The Lipkin–Meshkov–Glick model with 14 fermions: bounds from sums of squares

14 fermions occupy two 14-fold levels a distance 80 apart, in the multiplet of largest quasi-spin. They have the pair-scattering term −(S₊² + S₋²)/2, an exchange term −(S_x² + S_y²) and a one-body mixing −4 S_x. On the 15 states of S = 7, with [S_x, S_y] = iS_z,
H = −2 S_x² − 4 S_x + 80 S_z.
Bound the lowest eigenvalue E.

Bounds are rounded outwards (lower ones down, upper ones up). Gaps and percentages come from the printed numbers, unless stated otherwise.

A coherent state along the unit vector n has ⟨S_x²⟩ = 45.5 n_x² + 3.5, so ⟨H⟩ = −91 n_x² − 28 n_x + 560 n_z − 7. At n = (0.07, 0, −√0.9951), E ≤ −568.032. At the unrounded minimum the curvatures of ⟨H⟩/S are 54.36 and 80.22, so harmonic fluctuations would lower its −568.0349 by (√80.22 − √54.36)²/4, to −568.6619 (uncertified). With m the projection on the unrounded best n, the states m = 6 and 5 lie 67.3 and 137 above m = 7, and |⟨7|H|5⟩| ≈ 9.49. Mixing m ≥ 5 gives E ≤ −568.6910 and m ≥ 3 gives E ≤ −568.6978.

Berezin–Lieb. H is an integral over coherent-state projectors, which resolve the identity, of a function found by S_x → 8 n_x and S_x² → 8·8.5 n_x² − 4. So E is at least that function's minimum on the sphere. The function is −136 n_x² − 32 n_x + 640 n_z + 8. Adding 320.96 (n² − 1) and completing squares, E ≥ 8 − 320.96 − 16²/184.96 − 320²/320.96 ≥ −633.387.

Real squares. Adding 5.36 times the Casimir S_x² + S_y² + S_z² = 56 gives H + 300.16 = 3.36 S_x² + 5.36 S_y² + 5.36 S_z² − 4 S_x + 80 S_z. Completing each square, E ≥ −300.16 − 2²/3.36 − 40²/5.36 ≥ −599.858. Equality would need the sharp values S_x ≈ 0.595, S_y = 0 and S_z ≈ −7.46, against ΔS_x ΔS_y ≥ |⟨S_z⟩|/2 ≈ 3.73.

Complex squares are positive too, and bring in the commutators:
A = 3.432 S_x − 4.3 iS_y − 1.755, A†A = 11.778624 S_x² + 18.49 S_y² − 12.04632 S_x + 14.7576 S_z + 3.080025,
B = 5.432 S_z − 0.49 iS_y + 37.85, B†B = 0.2401 S_y² + 29.506624 S_z² − 2.66168 S_x + 411.2024 S_z + 1432.6225.
With 5.432 times the Casimir,
H + 304.192 = 3.432 S_x² + 5.432 S_y² + 5.432 S_z² − 4 S_x + 80 S_z = A†A/3.432 + B†B/5.432 + r S_y² − 1.755²/3.432 − 37.85²/5.432,
where r = 5.432 − 4.3²/3.432 − 0.49²/5.432 ≈ 0.00027 > 0. So E ≥ −304.192 − 1.755²/3.432 − 37.85²/5.432 ≥ −568.828.

Diagonalization gives E ≤ −568.697872, which is about 0.663 below the best coherent state's −568.0349. Gaps are shares of that 0.663. The ground state's unrounded moments give ⟨A†A/3.432⟩ ≈ 0.022, ⟨B†B/5.432⟩ ≈ 0.11 and ⟨r S_y²⟩ ≈ 0.00078. The harmonic estimate is too high by 5.4%. The best sums of squares of polynomials of degree d in the spin give these bounds, beside the (uncertified) moments of their dual solutions. Each row has its own certificate, which isn't printed, so d = 1 can beat the rounded squares above.
d | operators | E ≥ | gap | ⟨S_x²⟩ | ⟨S_y²⟩ | ⟨S_z²⟩ | ⟨S_x⟩ | ⟨S_z⟩ | time
1 | 4 | −568.826220 | 19% | 4.63 | 2.78 | 48.59 | 0.51 | −6.97 | 30 ms
2 | 9 | −568.697873 | 0.00015% | 4.47 | 2.89 | 48.64 | 0.51 | −6.97 | 80 ms
exact | – | −568.697873 | – | 4.47 | 2.89 | 48.64 | 0.51 | −6.97 | –

For other spins, with the linear terms multiplied by S/7, the energy, that scale and each method's gap are below. The row S = 7 uses the figures above, and the others unrounded ones.
S | E ≤ | scale | Berezin–Lieb | real squares | d = 1 | d = 2
7/2 | −144.046 | 0.297 | 10760% | 5068% | 42% | ≤0.01%
7 | −568.697 | 0.663 | 9757% | 4700% | 19% | 0.00015%
14 | −2259.617 | 1.40 | 9306% | 4539% | 9.3% | ≤0.01%
28 | −9007.905 | 2.88 | 9090% | 4463% | 4.5% | ≤0.01%